Which cubic operators a lower bound can do without

Example 1: disulfane, in 6-31G

Disulfane (H₂S₂, SMILES SS, with its heavy atoms numbered from the left). Its nuclei are fixed at these points, in Å:
S1 0.07 1.02 0.052
S2 −0.07 −1.02 0.052
H3 −0.9 1.277 −0.836
H4 0.9 −1.277 −0.836
We keep 14 electrons in 20 localized RHF/6-31G orbitals, and freeze 20 core electrons. Filled in Hartree–Fock: 1 = sp(S1), 2 = p(S1), 3 = σ(S1–S2), 4 = σ(S1–H3), 5 = sp(S2), 6 = p(S2), 7 = σ(S2–H4). Empty: 8 = σ*(S1–S2), 9 = σ*(S1–H3), 10 = σ*(S2–H4). Outer (empty, and beyond the valence shells): 11–14 = s, px, py, pz on S1; 15–18 = s, px, py, pz on S2; 19 = s on H3; 20 = s on H4.

H is the Hamiltonian in these orbitals, defined by its integrals rounded to doubles, and E₀ is its lowest singlet energy, in this finite basis and not the continuum. Energies are in millihartree, measured from the Hartree–Fock energy, rounded to −796.08600 hartree. Hartree–Fock means the solution that our iterations reach, which need not be the lowest. Bounds are proved, rounding errors included, and other numbers are only computed. The bounds are rounded outwards, and the windows between them come from the printed numbers. A solve can stop short of its optimum, usually by under 0.1 millihartree, so two solves of the same program can differ slightly.

A lower bound L comes from a semidefinite program that writes H − L as a sum of squares, plus terms that vanish at this electron number and spin. The P, Q and G conditions supply the squares O†O in which O is a sum of terms a_p a_q (P), of terms a†_p a†_q (Q), or of terms a†_p a_q and a constant (G). The T2′ condition supplies (C + u)†(C + u) + (C + v)(C + v)†, whose three-body parts cancel. Here C is a sum of cubic terms a†_p a_q a_r, and u and v are sums of single annihilators. We use the doublet part of T2′, in which C has spin ½ and is a sum of terms E_pq a_r, where E_pq = a†_p↑ a_q↑ + a†_p↓ a_q↓. The dual program minimizes the energy over one- and two-electron density matrices that give the vanishing terms a zero mean and no allowed square a negative one. No real state need have these relaxed density matrices. A square's mean is a quadratic form in its coefficients, so each condition says that this form's matrix has no negative eigenvalue. To write it, we normal-order the terms with respect to Hartree–Fock, and count distinct products of spin-orbital operators as orthonormal.

An upper bound comes from a trial state, for which we try two or more choices of orbitals and starting point, suggested by a rough solve with T2′, and keep the most promising. Apart from the bound, we compute the state's second-order perturbation correction, from a random sample of its terms if there are too many to sum.

A selected-CI trial state of about 500,000 determinants in localized orbitals gives E₀ ≤ −130.0, and second-order perturbation theory would lower its energy by 0.44. P, Q and G give E₀ ≥ −167.8, so the window between the bounds is 37.8 wide.

The whole T2′ matrix has rows for 20³ = 8000 index triples pqr. It gives E₀ ≥ −131.4, a window of 1.4. We now shrink it. Each round tries removing each of several sets of triples, solves again, and keeps the removal that loses least per triple. We stop after 11 rounds, or sooner if we have lost 40% of the whole matrix's gain or have fewer than four candidates.

We sort the orbitals into classes: f = 1–7 (filled); e = 8–10 (empty valence); o = 11–20 (outer). A pattern such as o†fo stands for the terms a†_p a_q a_r with p in o, one of q and r in f and the other in o, and ∗ is any orbital.

Two measures of a set come from the present certificate, before any new solve. Its weight is its share of the squared coefficients of all the cubic terms. Its deletion cost is the mean that the squares would have at the relaxed density matrices, where they now vanish, if we just deleted those terms.

We consider the patterns with at most one ∗. A round's candidates are those that hold between 5% and 60% of the remaining triples, counting as one any that would remove the same triples. We measure them all, or a random 50 if there are more. If there are more than eight, we try the five with the lowest ratio of deletion cost to (triples removed)^1.5, and three others at random.

Round 1, with 8000 triples. We try 8 of the 22 candidates.
set | triples | weight | deletion cost
f†fo | 980 | 2.8% | 0.95
f†o∗ | 2100 | 3.7% | 22.1
o†fe | 420 | 2.0% | 0.80
o†fo | 1400 | 25% | 3.0
o†oo | 1000 | 2.6% | 0.25
o†o∗ | 3000 | 45% | 4.7
∗†fe | 840 | 21% | 9.0
∗†fo | 2800 | 33% | 6.0
Losses (here and below, from the unrounded bounds), smallest first: o†oo 0.10, f†fo 0.34, o†fe 0.66, o†fo 0.79, o†o∗ 2.7, ∗†fo 2.8, f†o∗ 3.3, ∗†fe 4.1.
We remove o†oo, which leaves E₀ ≥ −131.5, a window of 1.5.

Round 2, with 7000 triples. We try 8 of the 21 candidates.
set | triples | weight | deletion cost
f†fo | 980 | 1.9% | 0.59
e†o∗ | 900 | 6.6% | 1.6
o†ff | 490 | 1.2% | 25.8
o†fo | 1400 | 28% | 3.3
o†f∗ | 2310 | 31% | 29.7
o†o∗ | 2000 | 45% | 4.7
∗†fe | 840 | 21% | 8.9
∗†fo | 2800 | 35% | 5.8
Losses, smallest first: f†fo 0.34, e†o∗ 0.47, o†fo 1.5, o†o∗ 2.6, o†ff 3.0, ∗†fo 3.4, ∗†fe 4.6, o†f∗ 5.4.
We remove f†fo, which leaves E₀ ≥ −131.9, a window of 1.9.

Round 3, with 6020 triples. We try 8 of the 22 candidates.
set | triples | weight | deletion cost
f†e∗ | 777 | 13% | 43.1
e†fo | 420 | 5.8% | 1.3
e†o∗ | 900 | 6.5% | 1.5
o†fe | 420 | 2.1% | 1.1
o†eo | 600 | 14% | 1.4
o†e∗ | 1110 | 18% | 3.0
o†o∗ | 2000 | 48% | 6.3
∗†fo | 1820 | 40% | 7.1
Losses, smallest first: e†fo 0.31, o†eo 0.36, e†o∗ 0.56, o†fe 1.1, o†e∗ 1.8, ∗†fo 3.1, o†o∗ 4.4, f†e∗ 5.7.
We remove o†eo, which leaves E₀ ≥ −132.2, a window of 2.2.

Round 4, with 5420 triples. We try 8 of the 22 candidates.
set | triples | weight | deletion cost
e†f∗ | 693 | 17% | 42.7
e†oo | 300 | 0.1% | 0.09
e†o∗ | 900 | 8.1% | 1.7
o†fe | 420 | 2.4% | 1.1
o†e∗ | 510 | 3.6% | 1.4
∗†fo | 1820 | 54% | 9.4
∗†eo | 600 | 0.7% | 7.3
∗†oo | 1000 | 0.2% | 3.5
Losses, smallest first: e†oo 0.06, e†o∗ 0.88, ∗†oo 1.1, o†fe 1.4, o†e∗ 1.5, ∗†eo 2.7, ∗†fo 4.9, e†f∗ 6.5.
We remove e†oo, which leaves E₀ ≥ −132.3, a window of 2.3.

Round 5, with 5120 triples. We try 8 of the 20 candidates.
set | triples | weight | deletion cost
f†e∗ | 777 | 5.4% | 27.8
f†oo | 700 | 0.1% | 3.0
e†fo | 420 | 7.6% | 1.3
e†o∗ | 600 | 8.0% | 1.5
o†fe | 420 | 2.6% | 0.89
o†fo | 1400 | 47% | 6.7
o†e∗ | 510 | 3.6% | 1.2
∗†fo | 1820 | 54% | 9.5
Losses, smallest first: e†fo 0.63, e†o∗ 0.82, f†oo 1.1, o†fe 1.7, o†e∗ 1.8, o†fo 4.1, ∗†fo 5.0, f†e∗ 6.0.
We remove e†o∗, which leaves E₀ ≥ −133.1, a window of 3.1.

Round 6, with 4520 triples. We try 8 of the 15 candidates.
set | triples | weight | deletion cost
f†f∗ | 637 | 28% | 10.2
f†oo | 700 | 0.2% | 3.7
f†o∗ | 1120 | 0.5% | 11.6
e†f∗ | 273 | 8.9% | 40.0
o†fe | 420 | 3.6% | 1.4
o†fo | 1400 | 54% | 7.6
o†e∗ | 510 | 5.3% | 1.9
∗†ff | 980 | 25% | 72.4
Losses, smallest first: f†oo 1.4, o†fe 2.0, o†e∗ 2.3, o†fo 4.4, f†o∗ 5.1, e†f∗ 7.0, f†f∗ 7.1, ∗†ff 9.4.
We remove f†oo, which leaves E₀ ≥ −134.5, a window of 4.5.

Round 7, with 3820 triples. We try 8 of the 12 candidates.
set | triples | weight | deletion cost
f†fe | 294 | 5.0% | 2.1
f†eo | 420 | 0.2% | 6.1
o†ff | 490 | 1.0% | 29.0
o†fe | 420 | 3.4% | 1.7
o†fo | 1400 | 62% | 11.8
o†e∗ | 510 | 4.9% | 2.2
∗†ff | 980 | 21% | 72.5
∗†fe | 840 | 14% | 9.0
Losses, smallest first: f†fe 2.1, o†fe 2.3, o†e∗ 2.7, f†eo 3.7, ∗†fe 7.2, o†ff 8.2, o†fo 8.4, ∗†ff 11.3.
We remove o†e∗, which leaves E₀ ≥ −137.2, a window of 7.2.

Round 8, with 3310 triples. We try 8 of the 11 candidates.
set | triples | weight | deletion cost
f†fe | 294 | 5.6% | 2.0
f†f∗ | 637 | 23% | 7.9
f†e∗ | 777 | 6.6% | 26.7
e†f∗ | 273 | 6.8% | 33.6
o†fo | 1400 | 68% | 10.8
o†f∗ | 1890 | 69% | 34.5
∗†ff | 980 | 19% | 60.0
∗†fe | 420 | 11% | 5.6
Losses, smallest first: f†fe 2.3, ∗†fe 4.7, e†f∗ 6.8, f†f∗ 7.3, o†fo 8.3, f†e∗ 9.3, ∗†ff 10.7, o†f∗ 18.7.
We remove o†fo, which leaves E₀ ≥ −145.5, a window of 15.5.

Round 9, with 1910 triples. We try 8 of the 12 candidates.
set | triples | weight | deletion cost
f†ff | 343 | 51% | 6.0
f†fe | 294 | 22% | 2.6
f†f∗ | 637 | 73% | 8.6
f†eo | 420 | 0.9% | 5.5
f†e∗ | 777 | 24% | 16.9
e†fe | 126 | 13% | 2.1
∗†ff | 980 | 60% | 58.7
∗†fe | 420 | 35% | 4.7
Losses, smallest first: e†fe 1.6, f†fe 2.3, f†eo 3.2, ∗†fe 4.3, f†ff 4.5, f†e∗ 6.3, f†f∗ 7.9, ∗†ff 17.0.
We remove f†eo, which leaves E₀ ≥ −148.7, a window of 18.7.

Of the 36.4 that the whole matrix gains over P, Q and G, 64% of the triples keep 98%, 48% of the triples keep 91% and 19% of the triples keep 52%.

Example 2: disulfane with its S1–S2–H4 angle at 80°, in 6-31G

The definitions and methods carry over from above, with every symbol now referring to this example.

Disulfane (H₂S₂, SMILES SS, with its heavy atoms numbered from the left), with its S1–S2–H4 angle set to 80°. Its nuclei are fixed at these points, in Å:
S1 −0.065 −0.057 −1.008
S2 −0.039 0.062 1.034
H3 0.854 0.884 −1.264
H4 0.807 −0.961 0.849
We keep 14 electrons in 20 localized RHF/6-31G orbitals, and freeze 20 core electrons. Filled in Hartree–Fock: 1 = sp(S1), 2 = p(S1), 3 = σ(S1–S2), 4 = σ(S1–H3), 5 = s(S2), 6 = p(S2), 7 = σ(S2–H4). Empty: 8 = σ*(S1–S2), 9 = σ*(S1–H3), 10 = σ*(S2–H4). Outer (empty, and beyond the valence shells): 11–14 = s, px, py, pz on S1; 15–18 = s, px, py, pz on S2; 19 = s on H3; 20 = s on H4.

Energies are in millihartree, measured from the Hartree–Fock energy, rounded to −796.06893 hartree.

A selected-CI trial state of about 1 million determinants in localized orbitals gives E₀ ≤ −131.7, and second-order perturbation theory would lower its energy by 0.24. P, Q and G give E₀ ≥ −168.7, so the window between the bounds is 37.0 wide.

The whole T2′ matrix has rows for 20³ = 8000 index triples pqr. It gives E₀ ≥ −132.9, a window of 1.2. We now shrink it.

We sort the orbitals into classes: n = 1, 2, 5, 6 (filled, on one atom); f = 3, 4, 7 (other filled); e = 8–20 (empty). A pattern such as e†ne stands for the terms a†_p a_q a_r with p in e, one of q and r in n and the other in e.

We consider the patterns with a class for every index.

Round 1, with 8000 triples.
set | triples | weight | deletion cost
n†ne | 416 | 8.6% | 2.5
n†ee | 676 | 0.9% | 20.4
f†ee | 507 | 1.4% | 31.1
e†ne | 1352 | 20% | 3.9
e†fe | 1014 | 17% | 3.5
e†ee | 2197 | 28% | 5.1
Losses (here and below, from the unrounded bounds), smallest first: n†ne 0.45, e†ee 0.89, e†fe 1.0, e†ne 1.4, f†ee 1.6, n†ee 2.2.
We remove e†ee, which leaves E₀ ≥ −133.8, a window of 2.1.

Round 2, with 5803 triples.
set | triples | weight | deletion cost
n†ne | 416 | 1.9% | 0.45
n†fe | 312 | 0.8% | 0.27
n†ee | 676 | 0.5% | 11.5
f†ne | 312 | 0.9% | 0.53
f†ee | 507 | 0.6% | 14.7
e†nf | 312 | 0.8% | 21.1
e†ne | 1352 | 32% | 6.8
e†fe | 1014 | 34% | 9.7
Losses, smallest first: f†ne 0.22, n†fe 0.33, n†ne 0.51, f†ee 1.7, n†ee 2.6, e†fe 3.3, e†ne 3.9, e†nf 4.5.
We remove f†ne, which leaves E₀ ≥ −134.0, a window of 2.3.

Round 3, with 5491 triples.
set | triples | weight | deletion cost
n†ne | 416 | 2.5% | 0.66
n†fe | 312 | 0.8% | 0.35
n†ee | 676 | 0.4% | 11.2
f†ee | 507 | 0.5% | 13.9
e†nf | 312 | 0.7% | 19.4
e†ne | 1352 | 30% | 6.3
e†fe | 1014 | 36% | 10.4
Losses, smallest first: n†fe 0.35, n†ne 0.71, f†ee 1.8, n†ee 2.7, e†fe 3.5, e†ne 3.9, e†nf 5.1.
We remove n†fe, which leaves E₀ ≥ −134.4, a window of 2.7.

Round 4, with 5179 triples.
set | triples | weight | deletion cost
n†ne | 416 | 2.1% | 0.69
n†ee | 676 | 0.4% | 10.1
f†ee | 507 | 0.5% | 13.3
e†nf | 312 | 0.7% | 19.8
e†ne | 1352 | 31% | 7.1
e†fe | 1014 | 35% | 10.8
Losses, smallest first: n†ne 0.80, f†ee 1.9, n†ee 2.7, e†fe 3.7, e†ne 4.4, e†nf 5.7.
We remove n†ne, which leaves E₀ ≥ −135.2, a window of 3.5.

Round 5, with 4763 triples.
set | triples | weight | deletion cost
n†ee | 676 | 0.3% | 10.4
f†ee | 507 | 0.4% | 14.0
e†nf | 312 | 0.6% | 17.9
e†ne | 1352 | 35% | 8.6
e†fe | 1014 | 32% | 11.5
Losses, smallest first: f†ee 2.5, n†ee 3.7, e†fe 4.0, e†ne 5.4, e†nf 6.5.
We remove e†fe, which leaves E₀ ≥ −139.1, a window of 7.4.

Round 6, with 3749 triples.
set | triples | weight | deletion cost
n†ee | 676 | 0.5% | 10.8
f†fe | 234 | 5.2% | 2.9
f†ee | 507 | 0.9% | 19.4
e†nn | 208 | 0.8% | 16.4
e†nf | 312 | 0.7% | 14.3
e†ne | 1352 | 60% | 11.4
Losses, smallest first: f†fe 1.3, f†ee 4.7, n†ee 4.8, e†ne 5.5, e†nn 5.8, e†nf 6.1.
We remove e†ne, which leaves E₀ ≥ −144.7, a window of 13.0.

Round 7, with 2397 triples.
set | triples | weight | deletion cost
n†ee | 676 | 3.5% | 13.4
f†fe | 234 | 31% | 3.3
f†ee | 507 | 6.0% | 22.8
e†nn | 208 | 3.4% | 12.9
e†nf | 312 | 2.9% | 11.0
Losses, smallest first: f†fe 1.6, e†nn 4.8, e†nf 4.8, f†ee 7.0, n†ee 7.2.
We remove f†fe, which leaves E₀ ≥ −146.3, a window of 14.6.

Round 8, with 2163 triples.
set | triples | weight | deletion cost
n†ee | 676 | 4.3% | 13.0
f†ee | 507 | 6.1% | 18.9
e†nn | 208 | 4.1% | 12.5
e†nf | 312 | 4.0% | 12.0
e†ff | 117 | 5.0% | 15.5
Losses, smallest first: e†ff 3.6, e†nn 4.4, e†nf 4.7, n†ee 6.8, f†ee 7.0.
We remove n†ee, which leaves E₀ ≥ −153.1, a window of 21.4.

Of the 35.8 that the whole matrix gains over P, Q and G, 73% of the triples keep 97%, 60% of the triples keep 94% and 19% of the triples keep 44%.

Example 3: disulfane with its H3–S1–S2–H4 dihedral at 90°, in 6-31G

The definitions and methods carry over from above, with every symbol now referring to this example.

Disulfane (H₂S₂, SMILES SS, with its heavy atoms numbered from the left), turned about its S1–S2 bond so that the dihedral H3–S1–S2–H4 is 90° (from 96°). Its nuclei are fixed at these points, in Å:
S1 −0.095 1.018 0.055
S2 0.095 −1.018 0.055
H3 0.822 1.294 −0.883
H4 −0.822 −1.294 −0.883
We keep 14 electrons in 20 localized RHF/6-31G orbitals, and freeze 20 core electrons. Filled in Hartree–Fock: 1 = sp(S1), 2 = p(S1), 3 = σ(S1–S2), 4 = σ(S1–H3), 5 = sp(S2), 6 = p(S2), 7 = σ(S2–H4). Empty: 8 = σ*(S1–S2), 9 = σ*(S1–H3), 10 = σ*(S2–H4). Outer (empty, and beyond the valence shells): 11–14 = s, px, py, pz on S1; 15–18 = s, px, py, pz on S2; 19 = s on H3; 20 = s on H4.

Energies are in millihartree, measured from the Hartree–Fock energy, rounded to −796.08602 hartree.

A selected-CI trial state of about 1 million determinants in localized orbitals gives E₀ ≤ −130.3, and second-order perturbation theory would lower its energy by 0.23. P, Q and G give E₀ ≥ −167.8, so the window between the bounds is 37.5 wide.

The whole T2′ matrix has rows for 20³ = 8000 index triples pqr. It gives E₀ ≥ −131.5, a window of 1.2. We now shrink it. Where two tries are the same up to symmetry, we may solve just one.

The sets are built from these groups of orbitals. A group's change in occupation is the sum of |occupation − Hartree–Fock occupation| over its orbitals.
group | orbitals | change in occupation in the trial state
filled(S1) | 1, 2 | 0.038
σ(S1–S2) | 3, 8 | 0.089
σ(S1–H3) | 4, 9 | 0.064
filled(S2) | 5, 6 | 0.038
σ(S2–H4) | 7, 10 | 0.064
outer(S) | 11–18 | 0.058
outer(H) | 19, 20 | 0.004

We consider the sets of triples with at least k indices in a union of up to k groups, for k = 1, 2 or 3.

Round 1, with 8000 triples. We try 8 of the 50 candidates.
set | triples | weight | deletion cost
(a) at least one index in σ(S1–H3) | 2168 | 26% | 31.4
(b) all three indices in outer(S) | 512 | 1.6% | 0.16
(c) at least two indices in outer(S) | 2816 | 29% | 13.6
(d) at least one index in outer(H) | 2168 | 22% | 6.0
(e) at least two indices in filled(S1) ∪ outer(H) | 832 | 23% | 12.2
(f) at least two indices in σ(S1–S2) ∪ σ(S2–H4) | 832 | 18% | 45.5
(g) all three indices in outer(S) ∪ outer(H) | 1000 | 2.6% | 0.22
(h) at least two indices in outer(S) ∪ outer(H) | 4000 | 46% | 15.9
Losses (here and below, from the unrounded bounds), smallest first: (b) 0.08, (g) 0.11, (e) 3.1, (d) 3.8, (c) 5.0, (h) 6.4, (f) 13.7, (a) 14.3.
We remove (g), which leaves E₀ ≥ −131.6, a window of 1.3.

Round 2, with 7000 triples. We try 8 of the 48 candidates.
set | triples | weight | deletion cost
(a) at least two indices in outer(S) | 1920 | 30% | 13.3
(b) at least one index in outer(H) | 1680 | 21% | 5.9
(c) at least two indices in filled(S1) ∪ σ(S1–S2) | 832 | 16% | 35.9
(d) at least two indices in filled(S1) ∪ outer(S) | 3104 | 41% | 28.8
(e) at least two indices in filled(S1) ∪ outer(H) | 728 | 23% | 11.9
(f) at least two indices in σ(S1–S2) ∪ filled(S2) | 832 | 16% | 35.9
(g) at least two indices in filled(S2) ∪ outer(S) | 3104 | 41% | 28.8
(h) at least two indices in outer(S) ∪ outer(H) | 3000 | 46% | 15.6
Losses, smallest first: (e) 3.4, (b) 3.9, (a) 5.0, (h) 6.3, (c) 13.5, (f) 13.5, (d) 16.9, (g) 16.9.
We remove (h), which leaves E₀ ≥ −137.8, a window of 7.5.

Round 3, with 4000 triples. We try 8 of the 51 candidates.
set | triples | weight | deletion cost
(a) at least one index in filled(S1) | 1568 | 27% | 28.2
(b) at least one index in σ(S1–S2) | 1568 | 32% | 32.4
(c) at least one index in σ(S1–H3) | 1568 | 32% | 24.7
(d) at least one index in filled(S2) | 1568 | 27% | 28.2
(e) at least one index in outer(H) | 600 | 6.0% | 3.8
(f) at least two indices in filled(S1) ∪ outer(H) | 416 | 12% | 12.9
(g) all three indices in σ(S1–S2) ∪ σ(S2–H4) ∪ outer(S) | 448 | 26% | 22.7
(h) all three indices in σ(S1–H3) ∪ filled(S2) ∪ σ(S2–H4) | 216 | 27% | 25.2
Losses, smallest first: (e) 2.7, (f) 6.4, (h) 7.1, (g) 9.9, (c) 14.6, (a) 17.7, (d) 17.7, (b) 22.3.
We remove (e), which leaves E₀ ≥ −140.5, a window of 10.2.

Round 4, with 3400 triples. We try 8 of the 45 candidates.
set | triples | weight | deletion cost
(a) at least one index in σ(S1–H3) | 1352 | 32% | 19.6
(b) at least one index in filled(S2) | 1352 | 26% | 27.4
(c) at least one index in σ(S2–H4) | 1352 | 32% | 19.6
(d) at least two indices in σ(S1–H3) ∪ outer(S) | 968 | 28% | 16.0
(e) at least two indices in filled(S2) ∪ σ(S2–H4) | 736 | 38% | 28.2
(f) at least two indices in filled(S2) ∪ outer(S) | 968 | 19% | 20.1
(g) at least two indices in σ(S2–H4) ∪ outer(S) | 968 | 28% | 16.0
(h) all three indices in σ(S1–H3) ∪ σ(S2–H4) ∪ outer(S) | 448 | 36% | 18.2
Losses, smallest first: (h) 6.0, (d) 9.3, (g) 9.3, (f) 11.4, (e) 12.9, (a) 13.4, (c) 13.4, (b) 16.4.
We remove (d), which leaves E₀ ≥ −149.8, a window of 19.5.

Of the 36.3 that the whole matrix gains over P, Q and G, 88% of the triples keep 100% and 30% of the triples keep 50%.

Example 4: hydrogen thioperoxide, in 6-31G

The definitions and methods carry over from above, with every symbol now referring to this example.

Hydrogen thioperoxide (H₂OS, SMILES OS). Its nuclei are fixed at these points, in Å:
O 0.108 0.06 −1.074
S 0.002 −0.092 0.576
H3 −0.72 −0.222 −1.479
H4 −0.173 1.214 0.854
We keep 14 electrons in 20 localized RHF/6-31G orbitals, and freeze 12 core electrons. Filled in Hartree–Fock: 1 = sp(O), 2 = p(O), 3 = σ(O–S), 4 = σ(O–H3), 5 = sp(S), 6 = p(S), 7 = σ(S–H4). Empty: 8 = σ*(O–S), 9 = σ*(O–H3), 10 = σ*(S–H4). Outer (empty, and beyond the valence shells): 11–14 = s, px, py, pz on O; 15–18 = s, px, py, pz on S; 19 = s on H3; 20 = s on H4.

Energies are in millihartree, measured from the Hartree–Fock energy, rounded to −473.41176 hartree.

A selected-CI trial state of about 500,000 determinants in localized orbitals gives E₀ ≤ −196.2, and second-order perturbation theory would lower its energy by 0.63. P, Q and G give E₀ ≥ −241.1, so the window between the bounds is 44.9 wide.

The whole T2′ matrix has rows for 20³ = 8000 index triples pqr. It gives E₀ ≥ −198.0, a window of 1.8. We now shrink it.

We sort the orbitals into classes: b = 4, 7 (filled bonds to H); B = 9, 10 (empty antibonds to H); f = 1–3, 5, 6 (other filled); e = 8, 11–20 (other empty). A pattern such as e†be stands for the terms a†_p a_q a_r with p in e, one of q and r in b and the other in e, and ∗ is any orbital.

We consider the patterns with at most one ∗.

Round 1, with 8000 triples. We try 8 of the 19 candidates.
set | triples | weight | deletion cost
f†fe | 550 | 8.8% | 4.0
e†be | 484 | 6.4% | 0.74
e†Be | 484 | 8.9% | 1.1
e†fe | 1210 | 21% | 5.9
e†ee | 1331 | 14% | 2.7
e†e∗ | 3509 | 50% | 10.5
∗†ff | 500 | 9.8% | 53.3
∗†fe | 2200 | 31% | 10.3
Losses (here and below, from the unrounded bounds), smallest first: e†be 0.34, e†Be 0.34, e†ee 0.62, f†fe 1.1, e†fe 1.9, ∗†ff 4.5, ∗†fe 6.0, e†e∗ 6.3.
We remove e†ee, which leaves E₀ ≥ −198.6, a window of 2.4.

Round 2, with 6669 triples. We try 8 of the 24 candidates.
set | triples | weight | deletion cost
B†e∗ | 638 | 4.5% | 1.3
f†ee | 605 | 0.5% | 15.9
e†be | 484 | 9.8% | 1.1
e†Be | 484 | 6.0% | 0.78
e†B∗ | 836 | 8.9% | 2.2
∗†bf | 400 | 7.1% | 27.9
∗†be | 880 | 12% | 2.3
∗†ff | 500 | 15% | 62.0
Losses, smallest first: e†Be 0.32, B†e∗ 0.62, e†be 0.92, e†B∗ 1.3, ∗†be 1.6, f†ee 2.0, ∗†bf 4.5, ∗†ff 6.8.
We remove e†Be, which leaves E₀ ≥ −199.0, a window of 2.8.

Round 3, with 6185 triples. We try 8 of the 23 candidates.
set | triples | weight | deletion cost
B†f∗ | 350 | 8.1% | 19.2
B†e∗ | 638 | 5.9% | 2.0
f†b∗ | 380 | 3.5% | 1.9
f†fe | 550 | 2.9% | 1.6
f†ee | 605 | 0.5% | 15.8
e†be | 484 | 12% | 1.8
∗†be | 880 | 15% | 3.3
∗†fe | 2200 | 44% | 12.7
Losses, smallest first: f†b∗ 0.60, B†e∗ 1.0, e†be 1.0, f†fe 1.2, f†ee 2.0, ∗†be 2.0, B†f∗ 4.5, ∗†fe 8.7.
We remove B†e∗, which leaves E₀ ≥ −200.0, a window of 3.8.

Round 4, with 5547 triples. We try 8 of the 21 candidates.
set | triples | weight | deletion cost
f†fe | 550 | 3.2% | 1.4
f†e∗ | 1595 | 4.3% | 22.1
e†be | 484 | 15% | 1.8
e†b∗ | 836 | 18% | 18.5
e†fe | 1210 | 40% | 10.2
e†e∗ | 1694 | 56% | 12.2
∗†be | 792 | 16% | 2.2
∗†fe | 1980 | 44% | 11.6
Losses, smallest first: f†fe 1.3, e†be 1.3, ∗†be 1.9, e†fe 4.9, e†e∗ 6.0, e†b∗ 6.1, f†e∗ 7.0, ∗†fe 8.4.
We remove f†fe, which leaves E₀ ≥ −201.3, a window of 5.1.

Round 5, with 4997 triples. We try 8 of the 21 candidates.
set | triples | weight | deletion cost
f†b∗ | 380 | 3.9% | 1.9
f†ee | 605 | 0.4% | 13.7
f†e∗ | 1045 | 0.9% | 19.5
e†be | 484 | 14% | 2.0
e†ff | 275 | 1.4% | 46.8
e†e∗ | 1694 | 62% | 16.2
∗†be | 792 | 15% | 2.3
∗†fe | 1430 | 48% | 13.9
Losses, smallest first: f†b∗ 0.99, e†be 1.4, ∗†be 2.0, f†ee 3.4, f†e∗ 5.7, ∗†fe 7.1, e†e∗ 8.1, e†ff 8.5.
We remove ∗†be, which leaves E₀ ≥ −203.3, a window of 7.1.

Round 6, with 4205 triples. We try 8 of the 22 candidates.
set | triples | weight | deletion cost
b†fe | 220 | 0.7% | 0.14
b†e∗ | 550 | 0.9% | 4.6
e†Bf | 220 | 2.0% | 1.4
e†B∗ | 352 | 4.0% | 2.1
e†fe | 1210 | 57% | 14.9
∗†Be | 308 | 0.2% | 6.7
∗†ff | 500 | 17% | 55.5
∗†fe | 1430 | 58% | 14.9
Losses, smallest first: b†fe 0.29, e†Bf 1.5, e†B∗ 2.1, b†e∗ 2.8, ∗†Be 3.8, e†fe 6.8, ∗†fe 7.3, ∗†ff 10.9.
We remove b†fe, which leaves E₀ ≥ −203.6, a window of 7.4.

Round 7, with 3985 triples. We try 8 of the 19 candidates.
set | triples | weight | deletion cost
b†ee | 242 | 0.1% | 2.2
f†B∗ | 380 | 1.4% | 6.2
e†bf | 220 | 0.3% | 9.9
e†Bf | 220 | 2.0% | 1.5
e†B∗ | 352 | 4.1% | 2.2
e†fe | 1210 | 57% | 14.4
∗†bf | 400 | 9.6% | 23.8
∗†Bf | 400 | 7.3% | 5.2
Losses, smallest first: e†Bf 1.4, b†ee 1.5, e†B∗ 2.0, ∗†Bf 2.8, f†B∗ 3.8, e†bf 6.2, e†fe 7.0, ∗†bf 9.6.
We remove e†B∗, which leaves E₀ ≥ −205.6, a window of 9.4.

Round 8, with 3633 triples. We try 8 of the 16 candidates.
set | triples | weight | deletion cost
b†ee | 242 | 0.1% | 2.1
b†e∗ | 330 | 0.2% | 4.5
f†Be | 220 | 0.3% | 6.2
f†e∗ | 825 | 0.8% | 19.7
e†b∗ | 264 | 0.5% | 11.0
e†ff | 275 | 1.8% | 42.8
e†fe | 1210 | 58% | 11.6
∗†ee | 847 | 0.7% | 15.6
Losses, smallest first: b†ee 1.8, b†e∗ 3.0, f†Be 4.4, ∗†ee 5.2, e†fe 6.6, e†b∗ 6.7, f†e∗ 7.3, e†ff 8.9.
We remove e†fe, which leaves E₀ ≥ −212.2, a window of 16.0.

Round 9, with 2423 triples. We try 8 of the 21 candidates.
set | triples | weight | deletion cost
b†B∗ | 152 | 9.6% | 11.5
b†f∗ | 130 | 12% | 1.2
b†ee | 242 | 0.5% | 2.5
b†e∗ | 330 | 1.0% | 5.2
f†b∗ | 160 | 8.0% | 0.55
f†f∗ | 325 | 34% | 2.5
e†bf | 220 | 1.6% | 8.1
∗†Bf | 180 | 12% | 1.1
Losses, smallest first: b†f∗ 1.1, f†b∗ 1.3, ∗†Bf 1.4, b†ee 2.3, b†B∗ 3.7, b†e∗ 4.1, f†f∗ 5.0, e†bf 5.1.
We remove ∗†Bf, which leaves E₀ ≥ −213.6, a window of 17.4.

Round 10, with 2243 triples. We try 8 of the 17 candidates.
set | triples | weight | deletion cost
b†ee | 242 | 0.6% | 2.5
b†e∗ | 330 | 1.1% | 5.1
f†b∗ | 160 | 12% | 0.87
f†f∗ | 225 | 36% | 2.6
e†b∗ | 264 | 2.2% | 10.0
∗†bf | 400 | 15% | 14.9
∗†Be | 308 | 1.9% | 8.6
∗†ee | 847 | 4.4% | 19.8
Losses, smallest first: f†b∗ 1.7, b†ee 2.4, b†e∗ 4.1, f†f∗ 4.5, e†b∗ 5.8, ∗†Be 6.4, ∗†ee 8.4, ∗†bf 8.8.
We remove b†ee, which leaves E₀ ≥ −215.9, a window of 19.7.

Of the 43.1 that the whole matrix gains over P, Q and G, 77% of the triples keep 98%, 62% of the triples keep 92% and 25% of the triples keep 58%.